Combining N-representability conditions on a budget: one N=N bond and one N–H σ bond of cis-diazene with its N2–N3–H4 angle at 135°

cis-diazene (H₂N₂, SMILES [H]/N=N\[H], with its heavy atoms numbered from the left), with its N2–N3–H4 angle set to 135°. Bond lengths in Å: N2–N3 1.20; N3–H4 1.05. We keep 6 electrons in 6 localized RHF/cc-pVDZ orbitals, and freeze the other 10. Filled in the mean field: 1 = σ(N2–N3), 2 = σ(N3–H4), 3 = π(N2–N3). Empty: 4 = π*(N2–N3), 5 = σ*(N3–H4), 6 = σ*(N2–N3).

H = Σ h_pq E_pq + ½ Σ (pq|rs)(E_pq E_rs − δ_qr E_ps), where E_pq = a_p†a_q + b_p†b_q, and a and b annihilate up and down electrons. Our bounds are for this finite model, defined by these rounded integrals, with h_pq = h_qp, (pq|rs) = (qp|rs) = (rs|pq) and all others zero. Repulsion integrals under 12 were replaced by their mean field. All energies are in millihartree.
h11 = −4156, h22 = −3390, h33 = −3039, h44 = −2780, h55 = −2314, h66 = −2584, h12 = −170, h15 = 30, h16 = 201, h25 = −502, h26 = 88, h34 = 251, h56 = 108
(11|11) = 891, (11|22) = 475, (11|33) = 609, (11|44) = 604, (11|55) = 449, (11|66) = 793, (22|22) = 772, (22|33) = 429, (22|44) = 460, (22|55) = 673, (22|66) = 483, (33|33) = 536, (33|44) = 548, (33|55) = 398, (33|66) = 587, (44|44) = 589, (44|55) = 428, (44|66) = 613, (55|55) = 653, (55|66) = 458, (66|66) = 775
(12|12) = 18, (13|13) = 73, (14|14) = 27, (15|15) = 20, (16|16) = 180, (23|23) = 22, (24|24) = 31, (25|25) = 167, (26|26) = 25, (34|34) = 171, (36|36) = 33, (45|45) = 18, (46|46) = 44, (56|56) = 24
(11|12) = 12, (11|15) = −35, (11|25) = 131, (11|26) = −39, (11|56) = 14, (22|12) = 19, (22|15) = 28, (22|16) = −108, (22|25) = 68, (22|26) = 12, (22|34) = −138, (33|15) = −16, (33|25) = 99, (33|26) = −20, (44|15) = −15, (44|25) = 115, (44|26) = −14, (44|56) = 14, (55|15) = 20, (55|16) = −99, (55|25) = 22, (55|26) = 16, (55|34) = −119, (55|56) = 14, (66|15) = −31, (66|25) = 136, (66|26) = −27, (66|56) = 20
(12|15) = 13, (12|16) = −17, (12|25) = 19, (12|26) = −16, (12|34) = −12, (12|56) = −13, (13|23) = 15, (13|24) = −21, (13|46) = 51, (14|36) = 29, (15|56) = −17, (16|25) = −50, (16|34) = 134, (16|56) = −19, (23|24) = −26, (23|35) = 13, (23|45) = −17, (24|35) = −15, (24|45) = 20, (24|46) = −14, (25|34) = −49, (25|56) = 17, (26|34) = −14, (26|56) = 18, (34|56) = −17, (35|45) = −13

What is the best lower bound on the energy E of the lowest singlet that we can find, if the conditions that we add to P, Q and G may cost 2000 in all? The variational 2-RDM (two-electron reduced density matrix) lower bound, or bootstrap, is a semidefinite program. Its unknowns are the one- and two-body moments (expectation values), and it minimizes ⟨H⟩ under conditions that the true state meets. The moments that it finds, the minimizer, need not be those of any state. They can be taken real, and averaged over spin rotations and the changes of orbitals' signs that leave H unchanged. We start with the sum rules ⟨N⟩ = 6, ⟨E_pq N⟩ = 6⟨E_pq⟩ and ⟨S²⟩ = 0, and with ⟨O†O⟩ ≥ 0 for every O that removes two electrons (the P condition), adds two (Q) or moves one (G).

For orbital 1, say, α1 = a1†a1, β1 = b1†b1, α1′ = 1 − α1, n1 = E11, m1 = 2 − n1, S1 is its spin, and z1, s1 and d1 project on zero, single and double occupation. A configuration lists the number of electrons in each orbital. The upper bound comes from a truncated configuration-interaction (CI) trial state, here multireference CISD (up to two electrons moved from 222000 or 220200), at −13231.890. Its main configurations, with their weights rounded down, are 222000 94.2%, 220200 3.4%, 121101 0.79%, 202020 0.73%, 022002 0.26%, 211110 0.18%. We build several such states with the help of full CI, which is affordable here, and pick one with a small error. Full CI also guides the search, by showing how much is left to gain. Numbers are computed in floating point unless they are called proved. Proved bounds are rounded outwards. Unproved energies and gains can be off by 1 in their last digit, as we round them so that they add up. Working uses the printed numbers, an expectation value given without working uses the unrounded moments, and a 0 may be a small number rounded.

P, Q and G give −13239.118, which leaves a gap of 7.228. We show a few of the moments, rounded, in units of 10⁻⁴. We mostly pick ones that differ a lot from the trial state's, or that a test below depends on.
moment | meaning | trial state | minimizer
d5 | σ*(N3–H4) doubly occupied | 78 | 110
z2 | σ(N3–H4) empty | 80 | 111
m2m3 | holes in σ(N3–H4) times holes in π(N2–N3) | 37 | 154
m3n5 | holes in π(N2–N3) times electrons in σ*(N3–H4) | 35 | 141
S4·S5 | spin correlation of π*(N2–N3) and σ*(N3–H4) | −13 | −20
E52² | a pair from σ(N3–H4) to σ*(N3–H4) | −1731 | −1948
E32E54 | electrons from σ(N3–H4) to π(N2–N3) and from π*(N2–N3) to σ*(N3–H4) | 250 | 403
Against the trial state, the minimizer changes the terms of H that move no electrons by +10.04. Among the others, it saves most on moving a pair from σ(N3–H4) to σ*(N3–H4) (−3.62), then a pair from π(N2–N3) to π*(N2–N3) (−2.82), then two electrons from σ(N2–N3) and π(N2–N3) to π*(N2–N3) and σ*(N2–N3) (−2.78).
With K = n4 + n5 + n6 electrons excited, ⟨K(K − 1)⟩/⟨K⟩ would be 1 for double excitations alone. It is 1.05 in the trial state and 1.41 in the minimizer, whose excitations come in larger bunches.

Erdahl's T1 condition is ⟨O†O + OO†⟩ ≥ 0 for any sum O of products of three annihilators. The three-body terms cancel. T2 is like T1, but for products of a creator followed by two annihilators. The negative eigenvalues of the whole T1 matrix, over spin orbitals, add up to −1008 in those units, with most weight on products of the orbitals 245 (10%), 235 (8%), 136 (7%) and 125 (6%). Those of T2 add up to −5141, led by 3†25 (5%), 4†25 (4%), 3†34 (4%) and 4†34 (3%).

To find the numbered tests, we scan thousands of simple inequalities at the minimizer, and pick a few that it breaks, favouring short ones with a large estimated gain.

(1) This tests the amplitude for moving two electrons from σ(N3–H4) and π*(N2–N3) to π(N2–N3) and σ*(N3–H4) with the T2 operators u = b5†a2a5, v = b4†a3a5 and w = b5†a3a4, writing (u,v) for ⟨u†v + vu†⟩.
(u,u) = ⟨α2α5β5′ + α2′α5′β5⟩ = ⟨½ n5 − d5 + ⅔ S2·S5⟩ = ½(230) − 110 + ⅔(−4) ≈ 2.3
(v,v) = ⟨α3β4′α5 + α3′β4α5′⟩ = ⟨½ n5 + ¼ m3n4 − ¼ m3n5 − ¼ n4n5 + ⅓ S3·S4 + ⅓ S3·S5 + ⅓ S4·S5⟩ = ½(230) + ¼(1705) − ¼(141) − ¼(135) + ⅓(−40) + ⅓(9) + ⅓(−20) ≈ 455
(w,w) = ⟨α3α4β5′ + α3′α4′β5⟩ = ⟨½ n4 − ¼ m3n4 + ¼ m3n5 − ¼ n4n5 + ⅓ S3·S4 + ⅓ S3·S5 + ⅓ S4·S5⟩ = ½(899) − ¼(1705) + ¼(141) − ¼(135) + ⅓(−40) + ⅓(9) + ⅓(−20) = 7.75
(u,v) = ⟨−a3†b5†b4a2⟩ = ⟨−⅓ E32E54 − ⅙ E52E34⟩ = −⅓(403) − ⅙(−215) = −98.5
(u,w) = ⟨a2†a5†a4a3⟩ = ⟨⅙ E23E54 − ⅙ E53E24⟩ = ⅙(13) − ⅙(−3) ≈ 2.7
(v,w) = ⟨−a5†b5†b4a4⟩ = ⟨−½ E54²⟩ = −½(−45) = 22.5
For O = 6u + v − w, (O,O) = 36(2.3) + 455 + 7.75 + 12(−98.5) − 12(2.7) − 2(22.5) ≈ −714, which is impossible. The trial state gives 90.

(2) The spin of σ*(N3–H4) can't pair fully with σ(N3–H4) and π*(N2–N3) at once. They have spin j ≤ 1, and its product with a spin ½ is at least −(j + 1)/2. So S5·(S2 + S4) ≥ −s5.
⟨s5 + S2·S5 + S4·S5⟩ = 11 + (−4) + (−20) = −13, which is impossible. The trial state gives 4.7. Mixing in 13/17.7 ≈ 73% of the trial state would repair it, so alone it can close at most that much of the gap.

(3) W = 3 S4·S5 − S1·S5 vanishes unless σ*(N3–H4) has an unpaired electron. If only orbital 4 has one too, W ≥ −9/4, and if only 1 has, W ≥ −¼. If both have, W is ½ in the quartet and −½ ± ½√13 in the doublets. So, rounding down, W ≥ −(19/8) s5.
⟨(19/8) s5 + 3 S4·S5 − S1·S5⟩ = (19/8)(11) + 3(−20) − (−1) ≈ −33, which is impossible. The trial state gives 25.6.

(4) This tests the amplitude for moving two electrons from σ(N3–H4) and π*(N2–N3) to π(N2–N3) and σ*(N3–H4) with the T2 operators u = b2†a2a5, v = b2†a3a4 and w = b3†a2a4.
(u,u) = ⟨α2β2′α5 + α2′β2α5′⟩ = ⟨½ m2 − z2 + ⅔ S2·S5⟩ = ½(236) − 111 + ⅔(−4) ≈ 4.3
(v,v) = ⟨β2′α3α4 + β2α3′α4′⟩ = ⟨½ m3 − ¼ m2m3 + ¼ m2n4 − ¼ m3n4 + ⅓ S2·S3 + ⅓ S2·S4 + ⅓ S3·S4⟩ = ½(894) − ¼(154) + ¼(149) − ¼(1705) + ⅓(−18) + ⅓(8) + ⅓(−40) ≈ 2.8
(w,w) = ⟨α2β3′α4 + α2′β3α4′⟩ = ⟨½ m2 − ¼ m2m3 − ¼ m2n4 + ¼ m3n4 + ⅓ S2·S3 + ⅓ S2·S4 + ⅓ S3·S4⟩ = ½(236) − ¼(154) − ¼(149) + ¼(1705) + ⅓(−18) + ⅓(8) + ⅓(−40) ≈ 452
(u,v) = ⟨a2†a5†a4a3⟩ = ⟨⅙ E23E54 − ⅙ E53E24⟩ = ⅙(13) − ⅙(−3) ≈ 2.7
(u,w) = ⟨−a5†b3†b2a4⟩ = ⟨−⅓ E32E54 − ⅙ E52E34⟩ = −⅓(403) − ⅙(−215) = −98.5
(v,w) = ⟨−a3†b3†b2a2⟩ = ⟨−½ E32²⟩ = −½(78) = −39
For O = 4u + v + w, (O,O) = 16(4.3) + 2.8 + 452 + 8(2.7) + 8(−98.5) + 2(−39) ≈ −321, which is impossible. The trial state gives 145.

T2′ extends T2 by letting each of its two squares add its own single annihilators, on any of the same orbitals, to O. Braces limit O to some orbitals. Three sets in braces give the orbitals for each of O's three factors. We can ask that a few orbitals have a positive reduced density matrix, with only the electron numbers and spins that the other orbitals can complete. Its higher moments are new unknowns, shared with any other condition on those orbitals.
A condition's cost is its number of Lagrange multipliers: one for an equation or inequality, and r(r + 1)/2 for each spin block with r rows, which makes 2034 for P, Q and G. Its least eigenvalue is that of its matrix at the current minimizer, in the moments' units, with a row for each distinct product of operators. Its gain is the rise in the bound when we add it and solve again. A density matrix has a row for each allowed state. Higher moments are chosen to make the least eigenvalue as large as possible, even where kept conditions share them.
These are the candidates, each tried on its own. Some come from the tests. The others are of types drawn at random, with any orbitals picked from many choices for a large estimated gain, at this minimizer or at the one with another candidate added.
condition | cost | least eigenvalue | gain
(a) (2) alone | 1 | – | 0.145
(b) density matrix of {1,4,5} | 105 | −1.1 | 0.229
(c) T1 on {2,6}{1,2,3}{4,5,6} | 543 | −22 | 1.536
(d) T2′ on {2,4,5}†{2,3}{2,3,5} | 573 | −24 | 1.444
(e) T2′ on {2,3,5} | 606 | −27 | 0.733
(f) T1 on {2,3,4}{2,4,5}{3,4,5,6} | 650 | −35 | 2.632
(g) T2 on {2,3,5}†{2,5}{2,3,4} | 681 | −41 | 2.142
(h) T2 on {1,3,6}†{3,6}{1,4,6} | 681 | −19 | 0.704

Do the gains add? We try some pairs.
conditions | cost | sum of their gains | gain together
(a) and (d) | 574 | 1.589 | 1.444
(b) and (d) | 678 | 1.673 | 1.517
(b) and (e) | 711 | 0.962 | 0.929
(b) and (f) | 755 | 2.861 | 2.725
(b) and (h) | 786 | 0.933 | 0.762
(c) and (d) | 1116 | 2.980 | 2.516
(c) and (e) | 1149 | 2.269 | 2.553
(e) and (g) | 1287 | 2.875 | 2.252
(e) and (h) | 1287 | 1.437 | 1.367
(f) and (g) | 1331 | 4.774 | 2.773
(f) and (h) | 1331 | 3.336 | 3.076
(g) and (h) | 1362 | 2.846 | 2.748
Of these pairs, (f) and (g) overlap most, by 2.001. (c) and (e) help each other most, by 0.284.

These are all the combinations that fit the budget and leave no room for another candidate.
conditions | cost | sum of their gains | gain together
(a), (b), (c), (d) and (e) | 1828 | 4.087 | 2.871
(a), (b), (c), (d) and (f) | 1872 | 5.986 | 3.389
(a), (b), (c), (d) and (g) | 1903 | 5.496 | 3.232
(a), (b), (c), (d) and (h) | 1903 | 4.058 | 2.917
(a), (b), (c), (e) and (f) | 1905 | 5.275 | 3.363
(a), (b), (c), (e) and (g) | 1936 | 4.785 | 3.232
(a), (b), (c), (e) and (h) | 1936 | 3.347 | 2.945
(a), (b), (c), (f) and (g) | 1980 | 6.684 | 3.504
(a), (b), (c), (f) and (h) | 1980 | 5.246 | 3.586
(a), (b), (d), (e) and (f) | 1935 | 5.183 | 2.781
(a), (b), (d), (e) and (g) | 1966 | 4.693 | 2.355
(a), (b), (d), (e) and (h) | 1966 | 3.255 | 2.358
(a), (b), (g) and (h) | 1468 | 3.220 | 2.786
(a), (c), (g) and (h) | 1906 | 4.527 | 3.388
(a), (d), (f) and (g) | 1905 | 6.363 | 2.773
(a), (d), (f) and (h) | 1905 | 4.925 | 3.113
(a), (d), (g) and (h) | 1936 | 4.435 | 2.748
(a), (e), (f) and (g) | 1938 | 5.652 | 2.773
(a), (e), (f) and (h) | 1938 | 4.214 | 3.081
(a), (e), (g) and (h) | 1969 | 3.724 | 2.748
We keep (a), (b), (c), (f) and (h). Adding up the separate gains would have chosen (a), (b), (c), (f) and (g), and lost 0.082.

The gap is now 3.642. What is still wrong with the minimizer?
moment | meaning | trial state | minimizer
d6 | σ*(N2–N3) doubly occupied | 32 | 40
m1n6 | holes in σ(N2–N3) times electrons in σ*(N2–N3) | 204 | 233
m2n6 | holes in σ(N3–H4) times electrons in σ*(N2–N3) | 13 | 73
n5n6 | electrons in σ*(N3–H4) times electrons in σ*(N2–N3) | 8 | 63
E61E43 | electrons from σ(N2–N3) to σ*(N2–N3) and from π(N2–N3) to π*(N2–N3) | −1595 | −1677
Against the trial state, the minimizer changes the terms of H that move no electrons by +6.78. Among the others, it saves most on moving two electrons from σ(N2–N3) and π(N2–N3) to π*(N2–N3) and σ*(N2–N3) (−2.38), then a pair from σ(N3–H4) to σ*(N3–H4) (−1.75), then a pair from σ(N2–N3) to σ*(N2–N3) (−1.41).
⟨K(K − 1)⟩/⟨K⟩ is 1.23, against 1.05 in the trial state.

The negative eigenvalues of T1 add up to −217, led by 146 (7%), 235 (7%), 245 (6%) and 136 (5%). Those of T2 add up to −1287, led by 5†25 (4%), 4†34 (3%), 2†25 (3%) and 3†34 (3%).

(5) This tests the amplitude for moving a pair from π*(N2–N3) to σ*(N2–N3) with the T1 operators u = a1a6b6, v = a1a5b5 and w = a1a4b4.
(u,u) = ⟨α1α6β6 + α1′α6′β6′⟩ = ⟨½ m1 + d6 − ½ m1n6⟩ = ½(166) + 40 − ½(233) = 6.5
(v,v) = ⟨α1α5β5 + α1′α5′β5′⟩ = ⟨½ m1 + d5 − ½ m1n5⟩ = ½(166) + 91 − ½(65) = 141.5
(w,w) = ⟨α1α4β4 + α1′α4′β4′⟩ = ⟨½ m1 + d4 − ½ m1n4⟩ = ½(166) + 372 − ½(110) = 400
(u,v) = ⟨a6†b6†b5a5⟩ = ⟨½ E65²⟩ = ½(50) = 25
(u,w) = ⟨a6†b6†b4a4⟩ = ⟨½ E64²⟩ = ½(81) = 40.5
(v,w) = ⟨a5†b5†b4a4⟩ = ⟨½ E54²⟩ = ½(3) = 1.5
For O = 19u − 3v − 2w, (O,O) = 361(6.5) + 9(141.5) + 4(400) − 114(25) − 76(40.5) + 12(1.5) = −690, which is impossible. The trial state gives 1071.

(6) This tests the amplitude for moving two electrons from σ(N3–H4) and π*(N2–N3) to π(N2–N3) and σ*(N2–N3) with the T2 operators u = b6†a4a6, v = b1†a1a4 and w = b2†a3a6.
(u,u) = ⟨α4α6β6′ + α4′α6′β6⟩ = ⟨½ n6 − d6 + ⅔ S4·S6⟩ = ½(173) − 40 + ⅔(−40) ≈ 19.8
(v,v) = ⟨α1β1′α4 + α1′β1α4′⟩ = ⟨½ m1 − z1 + ⅔ S1·S4⟩ = ½(166) − 36 + ⅔(21) = 61
(w,w) = ⟨β2′α3α6 + β2α3′α6′⟩ = ⟨½ m3 − ¼ m2m3 + ¼ m2n6 − ¼ m3n6 + ⅓ S2·S3 + ⅓ S2·S6 + ⅓ S3·S6⟩ = ½(851) − ¼(88) + ¼(73) − ¼(121) + ⅓(−21) + ⅓(−1) + ⅓(22) = 391.5
(u,v) = ⟨a1†b6†b1a6⟩ = ⟨−⅔ S1·S6⟩ = −⅔(−54) = 36
(u,w) = ⟨−a3†b6†b2a4⟩ = ⟨−⅙ E32E64 − ⅓ E62E34⟩ = −⅙(46) − ⅓(−83) = 20
(v,w) = 0
For O = 19u − 11v − w, (O,O) = 361(19.8) + 121(61) + 391.5 − 418(36) − 38(20) + 22(0) ≈ −888, which is impossible. The trial state gives 676.

Leaving out each addition in turn would lose 0.003, 0.002, 0.482, 1.488 and 0.250. For comparison, P, Q and G would leave 1.922 with all of T1 at a cost of 2695, or 0.820 with all of T2′ at a cost of 30201.

For the conditions that we kept, the Lagrange multipliers write H as a constant plus terms with nonnegative expectation values (a sum-of-squares certificate, too long to print). Rounding them and the trial state, checking in exact arithmetic and rounding the result outwards proves −13235.533 ≤ E ≤ −13231.890.
Evaluating the certificate in the trial state shows where the remaining gap is, rounded so as to add up: 0.273 in P, 0.287 in Q, 1.951 in G, 0.023 in (2), 0.009 in the density matrix of {1,4,5}, 0.395 in T1 on {2,6}{1,2,3}{4,5,6}, 0.404 in T1 on {2,3,4}{2,4,5}{3,4,5,6} and 0.300 in T2 on {1,3,6}†{3,6}{1,4,6}. Full CI gives −13232.567, so 0.677 of the gap is the trial state's own error.